Bose–Bose mixture on the two-leg ladder at filling 3/4 + 1/4

Each site of the infinite two-leg ladder holds any number of bosons a and b, with n = n_a + n_b. A site has 2 leg bonds and 1 rung bond.
H = −Σ_leg K_ij − 2 Σ_rung K_ij + Σ u_i, with K_ij = a_i†a_j + ¼b_i†b_j + h.c. and u = 3n_a(n_a − 1) + 3n_b(n_b − 1) + 12n_a n_b.
Bound e, the lowest energy per site at mean density ⟨n_a⟩ = 3/4 and ⟨n_b⟩ = 1/4.

Bounds and percentage ranges are rounded outwards (lower ends down, upper ends up). Gaps and other percentages come from the printed numbers.

Anderson's bound writes H as a sum of overlapping cluster Hamiltonians h, each at least its lowest level. A chemical potential handles the density: replacing u by v = u + 1.23n_a − 1.23n_b shifts e by 0.615. Each h conserves N = Σ n, so small N can be diagonalized (levels at or near the minimum are rounded down, to certified floors). For the tail of large N, h is bounded by a sum of one-site floors, since K_ij ≤ κ_i + κ_j with κ = n_a + ¼n_b, and minimizing over the composition gives u ≥ 3n² − 3n. Of the coefficients of n_a and n_b, the lower is used for n.
A leg bond has h = −K₁₂ + ¼(v₁ + v₂). On |a, a⟩, |a², 0⟩ (symmetrized) it is [0.615, −2; −2, 2.115]. For N = 0…2 the lowest levels, with their (N_a, N_b), are 0, −0.693 (1, 0), −0.7711 (2, 0). For whole n the floor is 0.75n² − 1.4425n ≥ 0.7n − 1.3925 on each end, so h ≥ 0.7N − 2.785, which is at least −0.685 from N = 3 on.
A rung bond has 2 times the h of a leg bond.
So e ≥ −0.615 − 0.7711 + 1/2 × (−1.5422) ≥ −2.158.

For the star of bonds around a site, let h be 0.63u − 0.37n_a − 1.53n_b at the centre, plus the mean of 0.16u + 0.41n_a − 0.06n_b − K over its 2 leg neighbours, plus 0.21u + 0.18n_a − 0.37n_b − K for its rung neighbour. For N = 0…8 the lowest levels, with their (N_a, N_b), are 0, −1.601 (0, 1), −2.023 (0, 2), −2.118 (3, 0), −2.1266 (0, 4), −1.92 (5, 0), −1.513 (6, 0), −0.909 (7, 0), −0.108 (8, 0). For whole n the floor is 1.89n² − 4.26n ≥ 0.7n − 3.07 on the centre, 0.24n² − 0.535n ≥ 0.7n − 1.545 on each of 2 tips and 0.63n² − 1.45n ≥ 0.7n − 1.78 on one tip, so h ≥ 0.7N − 7.94, which is at least −1.64 from N = 9 on. The stars add up to H with u replaced by u + 0.22n_a − 1.96n_b, so e ≥ 0.325 − 2.1266 ≥ −1.802.

Trial states bound e from above. The best Gutzwiller product of one-site states that was found without phase separation has probabilities P(0), P(1), … ≈ 0.175, 0.661, 0.154, 0.010, <0.001, … with |⟨a⟩| = 0.75 and |⟨b⟩| = 0.35. From its unrounded amplitudes, on-site energy 1.244 and hopping −2.376 give e ≤ −1.132. Products of clusters of 2 sites, holding all the rung bonds, give −1.309. Matrix-product states of bond dimension 2, 4 and 8 give −1.276, −1.597 and −1.606. Separating the species, each at density 1, in a matrix-product state, gives 3/4 × (−2.149) + 1/4 × (−0.130), or e ≤ −1.644.

In the table, a cluster's bonds first have equal weights within a class, each with its share of its ends. Then each u, n_a, n_b and bond gets its own weight. The chemical potential is optimized for every entry. Sectors up to the listed N (lower for a row's smaller clusters) are certified one by one, on symmetric states, which hold the lowest level by Perron–Frobenius. Gaps from the reweighted bounds to −1.644 are relative to T = 2.69, the size of the hopping energy in the phase-separated state.
clusters | sites | N ≤ | states in the largest sector | e ≥ (equal) | e ≥ (reweighted) | gap | seconds
bonds | 2, 2 | 18 | 50 | −2.155 | −2.155 | 19% | 1
pairs of adjacent bonds of one class + rung bonds | 3, 2 | 6 | 52 | −2.064 | −2.026 | 14% | 0.3
stars | 4 | 8 | 653 | −1.814 | −1.800 | 5.8% | 1
4-rings | 4 | 8 | 313 | −1.815 | −1.815 | 6.4% | 0.4

Once averaged over the lattice's symmetries, a state has the same ⟨n⟩, ⟨u⟩ and ⟨K⟩ throughout each class, and reweighting exploits that. The optimum of the equally weighted stars has these uncertified averages:
part | averages | its best share of the class's u or K
α: 1 site of degree 3 | ⟨n⟩ = 1.00, ⟨u⟩ = 1.05 | 0.63
β: 2 sites of degree 1 | ⟨n⟩ = 1.00, ⟨u⟩ = 0.81 | 0.16
γ: 1 site of degree 1 | ⟨n⟩ = 1.01, ⟨u⟩ = 0.95 | 0.21
2 leg bonds α–β | ⟨K⟩ = 1.34 | 1.00
1 rung bond α–γ | ⟨K⟩ = 1.43 | 1.00
After reweighting, ⟨u⟩ = 0.98 on sites, ⟨K⟩ = 1.36 on leg bonds and ⟨K⟩ = 1.41 on rung bonds. Leaving the weights of n or of u unoptimized gives −1.805 or −1.813. With all weights free, also making equivalent sites agree on every P(n) up to n = 4 gives −1.799. At the reweighted optimum (−1.800) the 4-site cluster has N = 4. Thus −1.799 ≤ e ≤ −1.644, and the Gutzwiller bound is too high by 19% to 25% of T.

With the hopping scaled by s, using reweighted stars:
s | e ≥ | Gutzwiller e ≤
1/4 | −0.122 | 0.000
1/2 | −0.533 | −0.140
3/4 | −1.128 | −0.576
5/4 | −2.510 | −1.753
3/2 | −3.244 | −2.415
2 | −4.756 | −3.814
As e is concave in s, the true hopping energy at s = 1 is at least (−4.756 + 1.644)/1 = −3.112 and at most (−1.644 + 0.533)/0.5 = −2.222.